The order of the low levels of NLi⁸⁺ at R = 0.4 bohr

Two electrons move in the continuum around fixed nuclei: N and Li are a distance R apart, where R = 0.4. In atomic units Ĥ = h₁ + h₂ + 1/r₁₂, with h = −∇²/2 − 7/r_N − 3/r_Li. Energies omit the nuclear repulsion, 21/0.4 = 52.5. The point group is C∞v, of whose rotations about the z axis only multiples of 45° are used to sort the states. Levels are numbered 1¹Σ⁺, 2¹Σ⁺, … in each sector. How much of their order can be proved?

Bounds are rounded outwards (lower ones down, upper ones up). Gaps come from the printed numbers.

The states of h below −4.2 are counted by the eigenvalues above 1 of its Birman–Schwinger kernel. Expanding that in 1300 Sturmians, with a bound on the rest, shows that eigenvalue number 15 is at most 0.89, so there are only 14: 6×σ + 3×π + δ. Gaussian orbitals |i⟩ approximate those, and 7×σ + 3×π + δ more allow for correlation. Bounds on their residuals prove h ≥ Σ eᵢ|i⟩⟨i| − 4.2(1 − P), where P projects on all 29. These are the main ones used below, with their radius about the centre of charge, their mean inverse distance from each kind of centre (which shows where they sit) and their e:

orbital | √⟨r²⟩ | ⟨1/r_N⟩ | ⟨1/r_Li⟩ | e
1σ | 0.261 | 6.92 | 2.75 | −32.260
2σ | 0.491 | 2.68 | 3.87 | −14.991
1π | 0.626 | 2.10 | 1.81 | −11.005
3σ | 0.819 | 1.96 | 1.31 | −9.737
4σ | 1.2 | 1.13 | 1.36 | −6.087
5σ | 1.1 | 1.22 | 1.27 | −5.843
2π | 1.1 | 1.13 | 1.16 | −5.642
1δ | 1.2 | 1.05 | 1.01 | −5.356

Without repulsion a configuration has its bare energy, the sum of its e. A state with an electron outside P is only known to lie above −32.260 − 4.2 = −36.460, a ceiling on every bound from these orbitals. Bazley's projection restores part of the repulsion: by Cauchy–Schwarz, 1/r₁₂ is at least the operator that is (Q r₁₂ Q)⁻¹ on a set Q of configurations and 0 elsewhere, so that replacement lowers every level. Here Q holds all 841 products, and the true Ĥ in the same space gives upper bounds (11 s). Each gap is relative to the level's distance below the one-electron ion at −32.258.

level | leading configuration (uncertified) | its bare energy | lower | upper | gap
1¹Σ⁺ | (1σ)² over 99% | −32.260 − 32.260 = −64.520 | −60.590 | −60.314 | 0.98%
1³Σ⁺ | 1σ 2σ over 99% | −32.260 − 14.991 = −47.251 | −45.288 | −45.263 | 0.19%
2¹Σ⁺ | 1σ 2σ 98% | −32.260 − 14.991 = −47.251 | −44.737 | −44.593 | 1.2%
1³Π | 1σ 1π 99% | −32.260 − 11.005 = −43.265 | −41.492 | −41.467 | 0.27%
1¹Π | 1σ 1π 98% | −32.260 − 11.005 = −43.265 | −41.258 | −41.183 | 0.84%
2³Σ⁺ | 1σ 3σ 99% | −32.260 − 9.737 = −41.997 | −40.530 | −40.516 | 0.17%
3¹Σ⁺ | 1σ 3σ 98% | −32.260 − 9.737 = −41.997 | −40.307 | −40.246 | 0.76%
3³Σ⁺ | 1σ 4σ 98% | −32.260 − 6.087 = −38.347 | −37.386 | −37.350 | 0.71%
4¹Σ⁺ | 1σ 4σ 98% | −32.260 − 6.087 = −38.347 | −37.304 | −37.229 | 1.5%
4³Σ⁺ | 1σ 5σ 98% | −32.260 − 5.843 = −38.103 | −36.999 | −36.948 | 1.1%
5¹Σ⁺ | 1σ 5σ 99% | −32.260 − 5.843 = −38.103 | −36.979 | −36.918 | 1.3%
2³Π | 1σ 2π over 99% | −32.260 − 5.642 = −37.902 | −36.868 | −36.804 | 1.4%
2¹Π | 1σ 2π over 99% | −32.260 − 5.642 = −37.902 | −36.855 | −36.783 | 1.6%
1³Δ | 1σ 1δ over 99% | −32.260 − 5.356 = −37.616 | −36.646 | −36.585 | 1.4%
1¹Δ | 1σ 1δ over 99% | −32.260 − 5.356 = −37.616 | −36.641 | −36.578 | 1.5%

The same calculation puts every other level at −36.491 or above, so exactly 5·1 + 3·2 + 4·3 + 3·6 = 41 states lie lower, counting each level's spin and spatial degeneracy. The proved order is 1¹Σ⁺ < 1³Σ⁺ < 2¹Σ⁺ < 1³Π < 1¹Π < 2³Σ⁺ < 3¹Σ⁺ < 3³Σ⁺ < 4¹Σ⁺ < {4³Σ⁺, 5¹Σ⁺} < {2³Π, 2¹Π} < {1³Δ, 1¹Δ}, with overlapping enclosures in braces.

Separate Temple–Lehmann bounds with correlated Gaussians narrow 1¹Σ⁺ to [−60.3224188, −60.3224003], 1³Σ⁺ to [−45.265896, −45.265518], 2¹Σ⁺ to [−44.60355, −44.60309], 1³Π to [−41.471034, −41.470266] and 3¹Σ⁺ to [−40.25095, −40.25017].

Where one configuration makes up at least half of both a triplet and a singlet of the same symmetry, the best of these enclosures test Hund's rule. The means are those of the pure configuration in each spin:

configuration | levels | ⟨r₁₂⟩ | ⟨1/r₁₂⟩ | singlet − triplet | lower level
1σ 2σ | 1³Σ⁺, 2¹Σ⁺ | 0.578, 0.502 | 2.02, 2.75 | [0.661968, 0.662806] | triplet
1σ 1π | 1³Π, 1¹Π | 0.646, 0.596 | 1.85, 2.20 | [0.212266, 0.288034] | triplet
1σ 3σ | 2³Σ⁺, 3¹Σ⁺ | 0.777, 0.759 | 1.52, 1.85 | [0.26505, 0.27983] | triplet
1σ 4σ | 3³Σ⁺, 4¹Σ⁺ | 1.21, 1.21 | 1.01, 1.12 | [0.046, 0.157] | triplet
1σ 5σ | 4³Σ⁺, 5¹Σ⁺ | 1.02, 1.02 | 1.18, 1.23 | [−0.031, 0.081] | undecided
1σ 2π | 2³Π, 2¹Π | 1.07, 1.07 | 1.11, 1.14 | [−0.051, 0.085] | undecided
1σ 1δ | 1³Δ, 1¹Δ | 1.12, 1.12 | 1.04, 1.05 | [−0.056, 0.068] | undecided